Ground-state bootstrap of coupled anharmonic modes

On the whole of ℝ², with ħ = 1, H = ½(p_x² + p_y²) + V and
  V = x⁴ + 0.1y⁴ + 0.25x²y² + 0.1xy.
Bound the ground energy E₀ on both sides.

Bounds, including derived ones, are rounded outwards (lower ones down, upper ones up). Widths and growth factors come from the printed numbers, and keep two significant digits.

The ground state is invariant under (x, y) → (−x, −y). The partial derivatives of V are
  V_x = 4x³ + 0.5xy² + 0.1y
  V_y = 0.5x²y + 0.4y³ + 0.1x
Stationarity, ⟨[H, O]⟩ = 0, gives
  O = xp_x: ⟨p_x²⟩ = 4⟨x⁴⟩ + 0.5⟨x²y²⟩ + 0.1⟨xy⟩
  O = yp_y: ⟨p_y²⟩ = 0.5⟨x²y²⟩ + 0.4⟨y⁴⟩ + 0.1⟨xy⟩
  O = xp_y − yp_x: −3.5⟨x³y⟩ − 0.1⟨xy³⟩ + 0.1⟨x²⟩ − 0.1⟨y²⟩ = 0
So E₀ = ⟨ε⟩, with ε = 3x⁴ + 0.75x²y² + 0.3y⁴ + 0.2xy.

Every state has ⟨O†O⟩ ≥ 0, and the ground state also has ⟨O†[H, O]⟩ ≥ 0, as O cannot lower its energy. For O = ∂_x + W, with a polynomial W, these are ⟨P⟩ ≥ 0 and ⟨N⟩ ≥ 0, where
  P = xV_x + W² − W_x, N = ½V_xx − 2WV_x + 0.5|∇W|², and likewise in the other variables.

From below:
  O = ∂_x + 1.4x: P₁ = 4x⁴ + 0.5x²y² + 1.96x² + 0.1xy − 1.4
  O = ∂_y + 0.7y: P₂ = 0.5x²y² + 0.4y⁴ + 0.1xy + 0.49y² − 0.7
  ε − 0.5P₁ − 0.5P₂ = x⁴ + 0.25x²y² + 0.1y⁴ − 0.98x² + 0.1xy − 0.245y² + 1.05
This equals 0.7 + vᵀGv, where the positive pivots of G's Gaussian elimination show that it is a sum of squares:
  v = (y², xy, x², 1), G = [0.1, 0, 0.08, −0.1225; 0, 0.09, 0, 0.05; 0.08, 0, 1, −0.49; −0.1225, 0.05, −0.49, 0.35], pivots ≈ 0.10, 0.090, 0.94, 0.0080
Hence E₀ ≥ 0.7.

From above:
  O = ∂_x + 2.6x: N₃ = −20.8x⁴ − 2.6x²y² + 6x² − 0.52xy + 0.25y² + 3.38
  O = ∂_y + 1.2y: N₄ = −1.2x²y² − 0.96y⁴ + 0.25x² − 0.24xy + 0.6y² + 0.72
  −ε − 0.2N₃ − 0.4N₄ = 1.16x⁴ + 0.25x²y² + 0.084y⁴ − 1.3x² − 0.29y² − 0.964
This equals −1.42 + vᵀGv:
  v = (y², x², 1), G = [0.084, 0.125, −0.145; 0.125, 1.16, −0.65; −0.145, −0.65, 0.456], pivots ≈ 0.084, 0.97, 0.012
Hence E₀ ≤ 1.42.

Give weight 1 to x and y and weight 2 to each momentum. Both conditions, for all O up to a total weight, and stationarity, for products of two such O, form a semidefinite program in the moments. Its least and greatest ⟨H⟩ bound E₀, and its duals are checked exactly. The width between the bounds is relative to the zero-point energy, E₀ − min V ≈ 1.02.

constraints | free moments | lower | upper | width | seconds
⟨V⟩ with position moments only | 8 | −0.0029 | none | — | 0.02
weight 2, without ⟨O†[H, O]⟩ ≥ 0 | 7 | 0.765 | none | — | 0.03
weight 2 (8 operators) | 7 | 0.765 | 1.403 | 0.63 | 0.05
weight 3 (16 operators) | 15 | 1.0164 | 1.049 | 0.032 | 0.07
weight 4 (30 operators) | 24 | 1.018827 | 1.01929 | 4.5×10⁻⁴ | 0.2
weight 5 (50 operators) | 39 | 1.01883907 | 1.01883967 | 5.9×10⁻⁷ | 0.6
weight 6 (80 operators) | 55 | 1.01883909 | 1.01883911 | 2.0×10⁻⁸ | 2

Trial states give E₀ ≤ 1.0202 (Hartree product) and E₀ ≤ 1.01883910 (44 oscillator states a variable). The bootstrap's upper bound passes the first at weight 4.

With constraints left out at weight 4, each bound's distance from the opposite end of the best interval, [1.01883909, 1.01883910], grows by the factor in brackets:

restriction | lower | upper
momenta appear in no product | 1.0125 (×520) | 1.396 (×840)
⟨O†O⟩ only without momenta | 0.722 (×25000) | 1.077 (×130)
⟨O†[H, O]⟩ ≥ 0 only to weight 3, stationarity kept | 1.0164 (×200) | 1.049 (×67)
no O of weight 4 acts on x | 1.0170 (×150) | 1.042 (×51)
no O of weight 4 acts on y | 1.01808 (×63) | 1.031 (×27)

The same constraints bound other means. The further columns are uncertified.

mean of | certified at weight 4 | a loose optimum at weight 2, without ⟨O†[H, O]⟩ ≥ 0 | Hartree product state
x² | [0.27771, 0.27841] | 0.3696 | 0.28
y² | [0.5761, 0.5774] | 0.73 | 0.58
xy | [−0.01144, −0.01102] | −0.026 | 0 within 10⁻⁴
x⁴ | [0.21036, 0.21060] | 0.1366 | 0.21
p_x² | [0.91795, 0.91852] | 0.68 | 0.92

The loose optimum has ⟨x⁴⟩/⟨x²⟩² = 1.00, as if |x| took a single value, while the true ratio is in [2.713, 2.731]. The variance of y is at least 0.576, so the dipole sum rule makes its polarizability at least 4 × 0.576² ≥ 1.327. The harmonic approximation min V + ½Σω, with min V ≈ −0.0028 and ω ≈ 0.36, 0.66, gives 0.5072, which is provably too low.